Testing a 2-RDM bound against second-order perturbation theory: one C=C bond and one C–H σ bond of maleimide with its C4–H9 bond stretched to 2.05 Å

Maleimide (C₄H₃NO₂, SMILES O=C1C=CC(=O)N1, with its heavy atoms numbered from the left), with its C4–H9 bond stretched from 1.07 to 2.05 Å. Bond lengths in Å: C3–C4 1.33. We keep 6 electrons in 6 localized RHF/6-31G orbitals, and freeze the other 44. Filled in the mean field: 1 = σ(C3–C4), 2 = σ(C4–H9), 3 = π(C3–C4). Empty: 4 = σ*(C4–H9), 5 = π*(C3–C4), 6 = σ*(C3–C4).

H = Σ h_pq E_pq + ½ Σ (pq|rs)(E_pq E_rs − δ_qr E_ps), where E_pq = a_p†a_q + b_p†b_q, and a and b annihilate up and down electrons. Our bounds are for this finite model, defined by these rounded integrals, with h_pq = h_qp, (pq|rs) = (qp|rs) = (rs|pq) and all others zero. Repulsion integrals under 8 were replaced by their mean field. All energies are in millihartree.
h11 = −3354, h22 = −2230, h33 = −2460, h44 = −1997, h55 = −2245, h66 = −2027, h12 = −50, h14 = 21, h16 = 126, h24 = −453, h26 = 83, h35 = 151, h46 = 68
(11|11) = 759, (11|22) = 346, (11|33) = 504, (11|44) = 351, (11|55) = 520, (11|66) = 681, (22|22) = 479, (22|33) = 304, (22|44) = 480, (22|55) = 331, (22|66) = 349, (33|33) = 439, (33|44) = 302, (33|55) = 458, (33|66) = 488, (44|44) = 520, (44|55) = 330, (44|66) = 355, (55|55) = 501, (55|66) = 525, (66|66) = 665
(12|12) = 16, (13|13) = 60, (14|14) = 18, (15|15) = 26, (16|16) = 145, (23|23) = 13, (24|24) = 171, (25|25) = 20, (26|26) = 17, (34|34) = 9, (35|35) = 136, (36|36) = 26, (45|45) = 15, (46|46) = 18, (56|56) = 41
(11|12) = −12, (11|14) = −27, (11|24) = 129, (11|26) = −34, (11|46) = −8, (22|12) = 20, (22|14) = 22, (22|16) = −63, (22|24) = 26, (22|35) = −83, (33|14) = −12, (33|24) = 98, (33|26) = −16, (44|12) = 15, (44|14) = 20, (44|16) = −69, (44|24) = −9, (44|35) = −82, (55|14) = −10, (55|24) = 115, (55|26) = −15, (66|12) = −10, (66|14) = −23, (66|24) = 132, (66|26) = −26
(12|14) = 16, (12|16) = −18, (12|24) = 13, (12|35) = −16, (12|46) = −10, (13|23) = 8, (13|25) = −18, (13|45) = −12, (13|56) = 45, (14|16) = −11, (14|35) = −11, (14|46) = −12, (15|23) = −9, (15|36) = 25, (16|24) = −41, (16|26) = −12, (16|35) = 106, (16|46) = −13, (23|25) = −15, (23|34) = 10, (23|45) = −13, (24|35) = −45, (25|34) = −12, (25|45) = 17, (25|56) = −13, (26|35) = −14, (26|46) = 16, (34|45) = −11, (35|46) = −13, (45|56) = −9

To see why a bound on the energy E of the lowest singlet is loose, we weaken the correlation. Let F = Σ ε_p n_p, where ε is the diagonal of the Fock matrix, and replace H by F + λ(H − F). Does the bound get the energy right to second order in λ, and which conditions make it do so? The variational 2-RDM (two-electron reduced density matrix) lower bound, or bootstrap, is a semidefinite program. Its unknowns are the one- and two-body moments (expectation values), and it minimizes ⟨H⟩ under conditions that the true state meets. The moments that it finds, the minimizer, need not be those of any state. They can be taken real, and averaged over spin rotations and the changes of orbitals' signs that leave H unchanged. We start with the sum rules ⟨N⟩ = 6, ⟨E_pq N⟩ = 6⟨E_pq⟩ and ⟨S²⟩ = 0, and with ⟨O†O⟩ ≥ 0 for every O that removes two electrons (the P condition), adds two (Q) or moves one (G). At each step we try further conditions, shortlist them by their results, and from that list keep the cheapest that gains at least two thirds as much as the best, as λ → 0 when we aim at weak coupling and otherwise at λ = 1.

For orbital 1, say, α1 = a1†a1, β1 = b1†b1, α1′ = 1 − α1, n1 = E11, m1 = 2 − n1, S1 is its spin, and z1, s1 and d1 project on zero, single and double occupation. A configuration lists the number of electrons in each orbital. The upper bound comes from a trial state, here the lowest singlet eigenvector, at −10079.040. Its main configurations, with their weights rounded down, are 222000 87.6%, 202200 7.7%, 220020 2.3%, 121011 0.67%, 211110 0.65%, 200220 0.23%. Numbers are computed in floating point unless they are called proved. Proved bounds are rounded outwards. Unproved energies and gains can be off by 1 in their last digit, as we round them so that they add up. Working uses the printed numbers, an expectation value given without working uses the unrounded moments, and a 0 may be a small number rounded.

The ε_p = h_pp + Σ_i [2(pp|ii) − (pi|pi)], summed over filled i, are −971, −480, −478, 71, 191 and 821. The mean-field determinant has ⟨H⟩ = −9973.
Second-order perturbation theory lowers the energy by λ² times the sum over excitations of a squared matrix element divided by the rise in F. That is 171²/1102 ≈ 26.53 for 22→44, 4(25² − 25·106 + 106²)/2461 ≈ 14.97 for 13→56, 136²/1338 ≈ 13.82 for 33→55, 145²/3584 ≈ 5.87 for 11→66, 4(45² − (−45)·(−12) + 12²)/1220 ≈ 5.34 for 23→45, 4·41²/2343 ≈ 2.87 for 12→46, 4·14²/1970 ≈ 0.40 for 23→56, 20²/1342 ≈ 0.30 for 22→55 and 1.36 for the rest, which add up to 71.46.

At λ = 1, ½ and ¼, the lowest singlet's energy less the determinant's, divided by λ², is −106.040, −83.936 and −76.933. The gaps that P, Q and G leave, divided by λ², are 6.386, 3.643 and 2.808. Their limit as λ → 0 comes from another semidefinite program, for the first- and second-order changes in the moments, and is 2.309. It isn't zero, so P, Q and G get even the second-order energy wrong.

Step 1. We aim at weak coupling, and look at λ = ¼, with the lowest eigenvector there as the trial state. We show a few of the moments, rounded, in units of 10⁻⁵. We mostly pick ones that differ a lot from the trial state's, or that a test below depends on.
moment | meaning | trial state | minimizer
d4 | σ*(C4–H9) doubly occupied | 195 | 206
z1 | σ(C3–C4) empty | 13 | 17
m2n5 | holes in σ(C4–H9) times electrons in π*(C3–C4) | 34 | 120
n4n5 | electrons in σ*(C4–H9) times electrons in π*(C3–C4) | 29 | 122
S1·S5 | spin correlation of σ(C3–C4) and π*(C3–C4) | 7 | 12
E23E54 | electrons from π(C3–C4) to σ(C4–H9) and from σ*(C4–H9) to π*(C3–C4) | 195 | 283
E51E63 | electrons from σ(C3–C4) to π*(C3–C4) and from π(C3–C4) to σ*(C3–C4) | 1042 | 533
Against the trial state, the minimizer changes the terms of H that move no electrons by +0.187. Among the others, it saves most on moving two electrons from σ(C3–C4) and π(C3–C4) to π*(C3–C4) and σ*(C3–C4) (−0.101), then two electrons from σ(C4–H9) and π(C3–C4) to σ*(C4–H9) and π*(C3–C4) (−0.070), then a pair from σ(C4–H9) to σ*(C4–H9) (−0.052).
With K = n4 + n5 + n6 electrons excited, ⟨K(K − 1)⟩/⟨K⟩ would be 1 for double excitations alone. It is 1.00 in the trial state and 1.41 in the minimizer, whose excitations come in larger bunches.

To leading order, a double excitation's probability is the square of its amplitude, the moment that moves two electrons from given filled to given empty spin orbitals. So the sum of those squares, divided by half the number of excited electrons, should be at most 1 to that order. It is 0.998 in the trial state and 1.072 in the minimizer, which gets more amplitude than it pays for in excited electrons.

To find the numbered tests, we scan thousands of simple inequalities at the minimizer, and pick a few that it breaks, favouring short ones with a large estimated gain.

Erdahl's T2 condition is ⟨O†O + OO†⟩ ≥ 0 for any sum O of products of a creator followed by two annihilators. The three-body terms cancel.
(1) This tests the amplitude for moving two electrons from π(C3–C4) and σ*(C4–H9) to σ(C4–H9) and π*(C3–C4) with the T2 operators u = b4†a2a4, v = b4†a3a5 and w = b5†a3a4, writing (u,v) for ⟨u†v + vu†⟩.
(u,u) = ⟨α2α4β4′ + α2′α4′β4⟩ = ⟨α4 − α2′α4 + α2′β4 − α4β4⟩ = 219 − 218 + 207 − 206 = 2
(v,v) = ⟨α3β4′α5 + α3′β4α5′⟩ = ⟨α5 + α3′β4 − α3′α5 − β4α5⟩ = 122 + 28 − 119 − 35 = −4, which is already impossible
(w,w) = ⟨α3α4β5′ + α3′α4′β5⟩ = ⟨α4 − α3′α4 + α3′β5 − α4β5⟩ = 219 − 23 + 92 − 35 = 253
(u,v) = ⟨a3†a5†a4a2⟩ = 1
(u,w) = ⟨−a2†b5†b4a3⟩ = −53
(v,w) = ⟨−a5†b5†b4a4⟩ = −25
For O = 4u + 2v + w, (O,O) = 16(2) + 4(−4) + 253 + 16(1) + 8(−53) + 4(−25) = −239, which is impossible. The trial state gives 89.

(2) W = S1·S6 − S1·S5 vanishes unless σ(C3–C4) has an unpaired electron. If only orbital 6 has one too, W ≥ −¾, and if only 5 has, W ≥ −¼. If both have, W is 0 in the quartet and ±½√3 in the doublets. So, rounding down, W ≥ −⅞ s1.
⟨⅞ s1 + S1·S6 − S1·S5⟩ = ⅞(42) + (−31) − 12 = −6.25, which is impossible. The trial state gives 2.5. Mixing in 6.25/8.75 ≈ 71% of the trial state would repair it, so alone it can close at most that much of the gap.

T1 is like T2, but for products of three annihilators. T2′ extends T2 by letting each of its two squares add its own single annihilators, on any of the same orbitals, to O. Braces limit O to some orbitals. Three sets in braces give the orbitals for each of O's three factors. Doublet or quartet limits O to that spin. We can ask that a few orbitals have a positive reduced density matrix, with only the electron numbers and spins that the other orbitals can complete. Its higher moments are new unknowns, shared with any other condition on those orbitals.
A condition's cost is its number of Lagrange multipliers: one for an equation or inequality, and r(r + 1)/2 for each spin block with r rows, which makes 2034 for P, Q and G.
Several candidates are chosen in advance, with each factor on all the filled or all the empty orbitals. They include two blocks of T2′ that we already expect, together, to get the second order right. To search for good orbitals for another condition, we estimate the gains of many choices at the λ that we look at, solve with up to three of the most promising, and list the best at that λ. Other candidates may just take the orbitals of a numbered test. In all we solve with 20 conditions, and list 13.
condition | cost | gap/λ² at 1 | at ½ | at ¼ | as λ → 0
(2) alone | 1 | 6.360 | 3.580 | 2.768 | 2.272
(1) with any coefficients | 6 | 5.522 | 2.764 | 2.163 | 1.884
density matrix of {2,4,5} | 105 | 5.618 | 2.545 | 1.840 | 1.582
quartet T1 | 210 | 5.539 | 3.227 | 2.450 | 1.992
T1 on {1,2,3}{1,2,3}{4,5,6} | 423 | 3.751 | 1.355 | 0.784 | 0.528
T2 on {4,5,6}†{1,2,3}{1,2,3} | 423 | 6.386 | 3.643 | 2.808 | 2.309
T2′ on {1,2,4} | 606 | 6.165 | 3.171 | 2.385 | 1.952
T2′ on {2,4,5}†{2,3}{4,5} | 606 | 4.746 | 2.217 | 1.651 | 1.382
T2 on {2,3,5}†{2,4}{2,4,5,6} | 786 | 4.477 | 2.085 | 1.568 | 1.319
T2′ on {1,2,3}†{4,5,6}{4,5,6} | 825 | 4.360 | 1.570 | 0.861 | 0.442
T2′ on {4,5,6}†{1,2,3}{1,2,3} | 825 | 3.908 | 1.427 | 0.784 | 0.401
T2′ on {1,2,3}†{4,5,6}{4,5,6} plus T2′ on {4,5,6}†{1,2,3}{1,2,3} | 1650 | 3.574 | 1.071 | 0.431 | 0.000
T2 on {1,2,3}†{1,2,3}{4,5,6} | 1863 | 4.000 | 1.594 | 0.995 | 0.703
The cheapest that gets the second order right, to these digits, is T2′ on {1,2,3}†{4,5,6}{4,5,6} plus T2′ on {4,5,6}†{1,2,3}{1,2,3}. We keep T1 on {1,2,3}{1,2,3}{4,5,6}.

Step 2. We aim at weak coupling, and look at λ = ¼, with the lowest eigenvector there as the trial state. The unit is now 10⁻⁶.
moment | meaning | trial state | minimizer
d4 | σ*(C4–H9) doubly occupied | 1953 | 2016
z1 | σ(C3–C4) empty | 128 | 145
m1m2 | holes in σ(C3–C4) times holes in σ(C4–H9) | 76 | 354
m1n4 | holes in σ(C3–C4) times electrons in σ*(C4–H9) | 108 | 357
E42² | a pair from σ(C4–H9) to σ*(C4–H9) | −88089 | −88848
⟨K(K − 1)⟩/⟨K⟩ is 1.16, against 1.00 in the trial state.

The ratio of squared amplitudes to excited pairs is now 1.007.

(3) This tests the amplitude for moving two electrons from π(C3–C4) and σ*(C4–H9) to σ(C4–H9) and π*(C3–C4) with the T2 operators u = b4†a3a4, v = b5†a2a4 and w = b4†a2a5.
(u,u) = ⟨α3α4β4′ + α3′α4′β4⟩ = ⟨α4 − α3′α4 + α3′β4 − α4β4⟩ = 2174 − 108 + 154 − 2016 = 204
(v,v) = ⟨α2α4β5′ + α2′α4′β5⟩ = ⟨α4 − α2′α4 + α2′β5 − α4β5⟩ = 2174 − 2152 + 185 − 178 = 29
(w,w) = ⟨α2β4′α5 + α2′β4α5′⟩ = ⟨α5 + α2′β4 − α2′α5 − β4α5⟩ = 1153 + 2014 − 138 − 178 = 2851
(u,v) = ⟨−a3†b5†b4a2⟩ = −30
(u,w) = ⟨a2†a5†a4a3⟩ = 780
(v,w) = ⟨−a5†b5†b4a4⟩ = −247
For O = 6u − 5v − 2w, (O,O) = 36(204) + 25(29) + 4(2851) − 60(−30) − 24(780) + 20(−247) = −2387, which is impossible. The trial state gives 992. So alone it can close at most 2387/3379 ≈ 71% of the gap.

(4) W = 2 S1·S6 + S1·S3 vanishes unless σ(C3–C4) has an unpaired electron. If only orbital 6 has one too, W ≥ −3/2, and if only 3 has, W ≥ −¾. If both have, W is ¾ in the quartet and −¾ ± ½√3 in the doublets. So, rounding down, W ≥ −(13/8) s1.
⟨(13/8) s1 + 2 S1·S6 + S1·S3⟩ = (13/8)(456) + 2(−326) + (−113) = −24, which is impossible. The trial state gives 36. So alone it can close at most 24/60 ≈ 40% of the gap.

We solve with 14 conditions, and list 9.
condition | cost | gap/λ² at 1 | at ½ | at ¼ | as λ → 0
(3) alone | 1 | 3.710 | 1.270 | 0.708 | 0.488
(4) alone | 1 | 3.722 | 1.328 | 0.769 | 0.525
quartet T1 | 210 | 3.479 | 1.236 | 0.720 | 0.511
T2′ on {1,2,3}†{4,5,6}{4,5,6} | 825 | 3.455 | 1.095 | 0.535 | 0.286
doublet T2 on {1,2,4,6}†{1,4}{1,2,6} | 990 | 3.493 | 1.160 | 0.635 | 0.409
T2 on {1,2,4,6}†{1,6}{1,2,4} | 1200 | 3.417 | 1.107 | 0.611 | 0.410
T2′ on {4,5}†{1,2,3}{4,5,6} | 1347 | 3.347 | 1.192 | 0.656 | 0.435
T2′ on {1,2,3}†{4,5,6}{4,5,6} plus T2′ on {4,5,6}†{1,2,3}{1,2,3} | 1650 | 2.809 | 0.738 | 0.257 | 0.000
T2 on {1,2,3}†{1,2,3}{4,5,6} | 1863 | 3.472 | 1.204 | 0.650 | 0.442
The cheapest that gets the second order right, to these digits, is T2′ on {1,2,3}†{4,5,6}{4,5,6} plus T2′ on {4,5,6}†{1,2,3}{1,2,3}. We keep T2′ on {1,2,3}†{4,5,6}{4,5,6} plus T2′ on {4,5,6}†{1,2,3}{1,2,3}.

Step 3. We aim at full strength, and look at λ = 1. The unit is now 10⁻⁴.
moment | meaning | trial state | minimizer
z1 | σ(C3–C4) empty | 31 | 40
m1m2 | holes in σ(C3–C4) times holes in σ(C4–H9) | 34 | 168
m2n6 | holes in σ(C4–H9) times electrons in σ*(C3–C4) | 44 | 166
S1·S5 | spin correlation of σ(C3–C4) and π*(C3–C4) | 19 | 31
E42E53 | electrons from σ(C4–H9) to σ*(C4–H9) and from π(C3–C4) to π*(C3–C4) | 771 | 968
Against the trial state, the minimizer changes the terms of H that move no electrons by +5.49. Among the others, it saves most on moving two electrons from σ(C4–H9) and π(C3–C4) to σ*(C4–H9) and π*(C3–C4) (−1.89), then an electron from σ(C4–H9) to σ*(C4–H9) (−0.86), then two electrons from σ(C3–C4) and π(C3–C4) to π*(C3–C4) and σ*(C3–C4) (−0.76).

(5) The spin of π*(C3–C4) can couple to σ(C3–C4) only while that holds one electron, and S1·S5 is −¾ in a singlet and ¼ in a triplet. So S1·S5 ≤ ¼ s1.
⟨¼ s1 − S1·S5⟩ = ¼(81) − 31 = −10.75, which is impossible. The trial state gives 2.9.

We solve with 8 conditions, and list 5.
condition | cost | gap/λ² at 1 | at ½ | at ¼ | as λ → 0
(5) for every choice of orbitals | 30 | 2.768 | 0.738 | 0.257 | 0.000
quartet T1 | 210 | 2.588 | 0.692 | 0.243 | 0.000
density matrix of {1,2,4,6} | 860 | 2.109 | 0.500 | 0.160 | 0.000
T2 on {4,5,6}†{1,2,3}{4,5,6} | 1863 | 2.650 | 0.668 | 0.221 | 0.000
T2′ on {1,2,4,6}†{3,5}{2,4,6} | 2130 | 2.281 | 0.567 | 0.197 | 0.000
We keep the density matrix of {1,2,4,6}.

Step 4. We aim at full strength, and look at λ = 1.
moment | meaning | trial state | minimizer
m2 | holes in σ(C4–H9) | 1717 | 1772
n5 | electrons in π*(C3–C4) | 675 | 722
m1n5 | holes in σ(C3–C4) times electrons in π*(C3–C4) | 95 | 130
S1·S5 | spin correlation of σ(C3–C4) and π*(C3–C4) | 19 | 26
E42E53 | electrons from σ(C4–H9) to σ*(C4–H9) and from π(C3–C4) to π*(C3–C4) | 771 | 911
Against the trial state, the minimizer changes the terms of H that move no electrons by +4.05. Among the others, it saves most on moving two electrons from σ(C4–H9) and π(C3–C4) to σ*(C4–H9) and π*(C3–C4) (−1.40), then a pair from π(C3–C4) to π*(C3–C4) (−0.72), then a pair from σ(C3–C4) to σ*(C3–C4) (−0.69).

(6) This tests the amplitude for moving an electron from π(C3–C4) to π*(C3–C4) with the T1 operators u = a1b5a6, v = b1a5a6 and w = a1b3a6.
(u,u) = ⟨α1β5α6 + α1′β5′α6′⟩ = ⟨α1′ − α1′β5 − α1′α6 + β5α6⟩ = 78 − 41 − 68 + 40 = 9
(v,v) = ⟨β1α5α6 + β1′α5′α6′⟩ = ⟨β1′ − β1′α5 − β1′α6 + α5α6⟩ = 78 − 41 − 37 + 17 = 17
(w,w) = ⟨α1β3α6 + α1′β3′α6′⟩ = ⟨α6 + α1′β3′ − α1′α6 − β3′α6⟩ = 78 + 40 − 68 − 35 = 15
(u,v) = ⟨−a1†b5†b1a5⟩ = 17
(u,w) = ⟨−b5†b3α1′ + b5†b3α6⟩ = −0 + (−5) = −5
(v,w) = ⟨−a5†b1†b3a1⟩ = 3
For O = 3u − 2v + w, (O,O) = 9(9) + 4(17) + 15 − 12(17) + 6(−5) − 4(3) = −82, which is impossible. The trial state gives 62.

We solve with 10 conditions, and list 6.
condition | cost | gap/λ² at 1 | at ½ | at ¼ | as λ → 0
T1 on {1,2,3}{4,5,6}{4,5,6} | 423 | 2.010 | 0.442 | 0.126 | 0.000
density matrix of {1,3,5,6} | 860 | 1.773 | 0.395 | 0.106 | 0.000
density matrix of {2,3,4,5} | 860 | 1.564 | 0.326 | 0.088 | 0.000
quartet T2 on {1,2,3,4,5} | 1275 | 1.547 | 0.342 | 0.107 | 0.000
T2 on {1,2,3}†{1,2,3}{4,5,6} | 1863 | 2.030 | 0.487 | 0.157 | 0.000
doublet T2 on {1,2,3,4,5}†{2,4,5}{2,3,4,5} | 2850 | 1.701 | 0.396 | 0.129 | 0.000
We keep the density matrix of {2,3,4,5}.

At λ = 1 the gap is now 1.564, and the error in the second-order energy has gone from 2.309 to 0.000. Leaving out each addition in turn would lose 0.223, 0.342, 0.778 and 0.545 at λ = 1. For comparison, P, Q and G would leave 1.328 with all of T1 at a cost of 2695, or 0.253 with all of T2′ at a cost of 30201.

For the conditions that we kept, the Lagrange multipliers write H as a constant plus terms with nonnegative expectation values (a sum-of-squares certificate, too long to print). Rounding them and the trial state, checking in exact arithmetic and rounding the result outwards proves −10080.605 ≤ E ≤ −10079.040.
Evaluating the certificate in the trial state shows where the remaining gap is, rounded so as to add up: 0.017 in P, 0.142 in Q, 0.915 in G, 0.108 in T1 on {1,2,3}{1,2,3}{4,5,6}, 0.142 in T2′ on {1,2,3}†{4,5,6}{4,5,6} plus T2′ on {4,5,6}†{1,2,3}{1,2,3}, 0.070 in the density matrix of {1,2,4,6} and 0.170 in the density matrix of {2,3,4,5}.